Weighted Anderson clusters for a spin-(1, ½, 3/2, ½) Heisenberg strip with four sites, one triangle, one square and one pendant spin per cell

Each cell n ∈ ℤ has spins aₙ, bₙ, cₙ and dₙ of lengths 1, ½, 3/2 and ½ (ħ = 1), and

H = Σₙ [aₙ·bₙ + aₙ·dₙ + aₙ·aₙ₊₁ + bₙ·cₙ + bₙ·aₙ₊₁ + dₙ·bₙ₊₁].

Bound the ground-state energy per cell, e, by sharing each coupling among its copies in a finite cluster, equally and then optimally.

Gaps come from the printed, rounded bounds.

If the translates of K add up to H, then e is at least K's lowest level. All bounds are verified and rounded outwards. On the consecutive sites a₁, b₁, c₁, d₁, a₂, b₂ (written a₁…b₂), equal shares give

K = (1/2) (a₁·b₁ + a₂·b₂) + a₁·d₁ + a₁·a₂ + b₁·c₁ + b₁·a₂ + d₁·b₂.

The lowest sectors of K begin at −3.575 for total spin 0 (7 multiplets), −4.7045 for 1 (17), −4.078 for 2 (18) and −2.549 for 3 (12). So e ≥ −4.705.

The lowest multiplet has ⟨a₁·b₁⟩ = 0.22 and ⟨a₂·b₂⟩ = −0.71. To first order, moving part of a positive coupling to a copy with a higher mean raises the level. Optimizing and rounding gives

K = 1.5 a₁·b₁ − 0.5 a₂·b₂ + a₁·d₁ + a₁·a₂ + b₁·c₁ + b₁·a₂ + d₁·b₂.

The lowest sectors of K begin at −3.900 for total spin 0, −4.1773 for 1, −4.172 for 2 and −3.332 for 3. So e ≥ −4.178.

Matrix-product states of bond dimension χ give e ≤ −3.064 (χ = 2), −3.471 (χ = 4), −3.532 (χ = 8), −3.550 (χ = 16), −3.557 (χ = 32) and −3.559 (χ = 48). For 9 of the 13 clusters tried, picked by their results, the table has the lower bound with equal shares, that level's total spin, and the bound with optimized shares. A gap is the distance to −3.559 as a fraction of |e| ≈ 3.559.

cluster | spins | states | equal shares | total spin | gap | optimized | gap | time
d₁…a₃ | 6 | 288 | −4.151 | 2 | 17% | −4.151 | 17% | 0.02 s
d₁…b₃ | 7 | 576 | −4.581 | 3/2 | 29% | −4.035 | 13% | 0.07 s
a₁…d₂ | 8 | 2304 | −4.328 | 2 | 22% | −4.045 | 14% | 0.2 s
b₁…a₃ | 8 | 2304 | −4.376 | 2 | 23% | −4.137 | 16% | 0.2 s
c₁…b₃ | 8 | 2304 | −4.581 | degenerate | 29% | −4.035 | 13% | 0.2 s
d₁…c₃ | 8 | 2304 | −4.425 | 3 | 24% | −4.033 | 13% | 0.2 s
d₁…d₃ | 9 | 4608 | −4.270 | 5/2 | 20% | −4.009 | 13% | 0.3 s
d₁…a₄ | 10 | 13824 | −3.749 | ½ | 5.3% | −3.713 | 4.3% | 2 s
a₁…b₃ | 10 | 13824 | −4.072 | ½ | 14% | −3.71001 | 4.2% | 3 s

So −3.71001 ≤ e ≤ −3.559. The lower bound comes from the row a₁…b₃, by a separate certificate that is not printed. On d₁…c₃ optimizing gains 0.392. With the rest kept equal, reweighting aₙ·bₙ alone recovers 85% of the unrounded gain; bₙ·cₙ alone, 1%; dₙ·bₙ₊₁ alone, 1% (separate gains need not add up).

On a₁…b₃, the rounded shares below, listed from left to right, prove e ≥ −3.711. This cluster's −3.71001 in the table above uses the shares before rounding. At the optimum, some state of the lowest level gives all copies of a term one mean. The means are uncertified.

term | copies' means at equal shares | new shares | common mean at the optimum | trial state
aₙ·bₙ | 0.12, 0.07, −0.72 | 0.23, 0.8, −0.03 | −0.273 | −0.367
aₙ·dₙ | −0.94, −0.66 | 0.32, 0.68 | −0.795 | −0.777
aₙ·aₙ₊₁ | −1.29, −1.27 | 0.5, 0.5 | −1.165 | −1.126
bₙ·cₙ | −1.21, −1.16 | 0.01, 0.99 | −1.121 | −1.136
bₙ·aₙ₊₁ | −0.32, −0.35 | 0.28, 0.72 | −0.064 | 0.116
dₙ·bₙ₊₁ | −0.12, −0.47 | 0.92, 0.08 | −0.292 | −0.270

With coupling J on dₙ·bₙ₊₁, the cluster a₁…b₂ has these rounded best shares. The upper bounds use χ ≤ 16.

J | equal-share bound | shares of aₙ·bₙ | e ≥ | e ≤
0.25 | −4.402 | 1, 0 | −3.955 | −3.407
0.5 | −4.489 | 1.25, −0.25 | −3.967 | −3.440
1.5 | −4.964 | 1.25, −0.25 | −4.529 | −3.706
2 | −5.255 | 1.25, −0.25 | −4.880 | −3.904